A Schur complement for the quantum dimer model on a graph of eight sites and 13 bonds

The bonds ⟨ij⟩ are 1–2, 1–3, 2–3, 2–4, 3–4, 3–5, 3–6, 4–6, 5–6, 5–7, 5–8, 6–8, 7–8. The states are the coverings of all sites by disjoint bonds. Each way of re-pairing two dimers has amplitude −t, and adds v to the energy of the covering that allows it. Enclose the lowest eigenvalue E₀ for
  (a) t = 3; v = −4
  (b) t = 2; v = −3

Bounds, including intermediate ones, are rounded outwards (lower ones down, upper ones up). Percentages come from the rounded numbers as printed.

(a) No off-diagonal element is positive, so by Perron–Frobenius some ground state is nonnegative and has every symmetry. The amplitudes are ψ₁ on [1–2 3–4 5–6 7–8], ψ₂ on [1–2 3–4 5–7 6–8], ψ₃ on [1–2 3–5 4–6 7–8], ψ₄ on [1–3 2–4 5–6 7–8], ψ₅ on [1–3 2–4 5–7 6–8]. On the amplitudes, H acts as
  (Hψ)₁ = −12ψ₁ − 3ψ₂ − 3ψ₃ − 3ψ₄
  (Hψ)₂ = −3ψ₁ − 8ψ₂ − 3ψ₅
  (Hψ)₃ = −3ψ₁ − 4ψ₃
  (Hψ)₄ = −3ψ₁ − 8ψ₄ − 3ψ₅
  (Hψ)₅ = −3ψ₂ − 3ψ₄ − 8ψ₅

Single out ψ₁, which has the lowest diagonal entry. Call its index a, and write Hₐₖ for the coefficient of ψₖ in (Hψ)ₐ. The block Q of the other amplitudes has no positive off-diagonal element. So for any positive vector u, it exceeds the diagonal matrix of the ratios dₖ = (Qu)ₖ/uₖ by a sum of squares. Eliminating those amplitudes then proves H ≥ E, if E is below every dₖ and Σₖ HₐₖHₖₐ/(dₖ − E) ≤ Hₐₐ − E. With u = (1, …, 1) the ratios are −11, −4, −11, −14, and E = −16.2 passes:
  9/(−11 + 16.2) + 9/(−4 + 16.2) + 9/(−11 + 16.2) ≤ 4.1993 ≤ −12 + 16.2 = 4.2.

With u = (6, 3, 6, 5) the ratios are −21/2, −4, −21/2, −76/5, and E = −16.02 passes:
  9/(−21/2 + 16.02) + 9/(−4 + 16.02) + 9/(−21/2 + 16.02) ≤ 4.0097 ≤ −12 + 16.02 = 4.02.

For an upper bound, ψ = (15, 8, 4, 8, 6) has Hψ = (−240, −127, −61, −127, −96) and ⟨H⟩ = (−3600 − 1016 − 244 − 1016 − 576)/(225 + 64 + 16 + 64 + 36) = −6452/405 ≤ −15.9308. Second-order perturbation theory, Hₐₐ − Σₖ HₐₖHₖₐ/(Hₖₖ − Hₐₐ), gives −12 − 9/4 − 9/8 − 9/4 = −17.625, provably too low.

Hence −16.02 ≤ E₀ ≤ −15.9308, a gap of 2.3% of the trial energy's depth below the best unsymmetrized configuration (at −12). Numerically (uncertified) E₀ ≈ −15.9325, so the lower bound has 98% of the slack.

(b) Now
  (Hψ)₁ = −9ψ₁ − 2ψ₂ − 2ψ₃ − 2ψ₄
  (Hψ)₂ = −2ψ₁ − 6ψ₂ − 2ψ₅
  (Hψ)₃ = −2ψ₁ − 3ψ₃
  (Hψ)₄ = −2ψ₁ − 6ψ₄ − 2ψ₅
  (Hψ)₅ = −2ψ₂ − 2ψ₄ − 6ψ₅

Single out ψ₁. With u = (1, …, 1) the ratios are −8, −3, −8, −10, and E = −11.66 passes:
  4/(−8 + 11.66) + 4/(−3 + 11.66) + 4/(−8 + 11.66) ≤ 2.6477 ≤ −9 + 11.66 = 2.66.

With u = (4, 2, 4, 3) the ratios are −15/2, −3, −15/2, −34/3, and E = −11.49 passes:
  4/(−15/2 + 11.49) + 4/(−3 + 11.49) + 4/(−15/2 + 11.49) ≤ 2.4762 ≤ −9 + 11.49 = 2.49.

For an upper bound, ψ = (8, 4, 2, 4, 3) has Hψ = (−92, −46, −22, −46, −34) and ⟨H⟩ = (−736 − 184 − 44 − 184 − 102)/(64 + 16 + 4 + 16 + 9) = −1250/109 ≤ −11.4678. Second-order perturbation theory gives −9 − 4/3 − 2/3 − 4/3 ≈ −12.333, provably too low.

Hence −11.49 ≤ E₀ ≤ −11.4678, a gap of 0.90% of the trial energy's depth below the best unsymmetrized configuration (at −9). Numerically E₀ ≈ −11.4691, so the lower bound has 94% of the slack.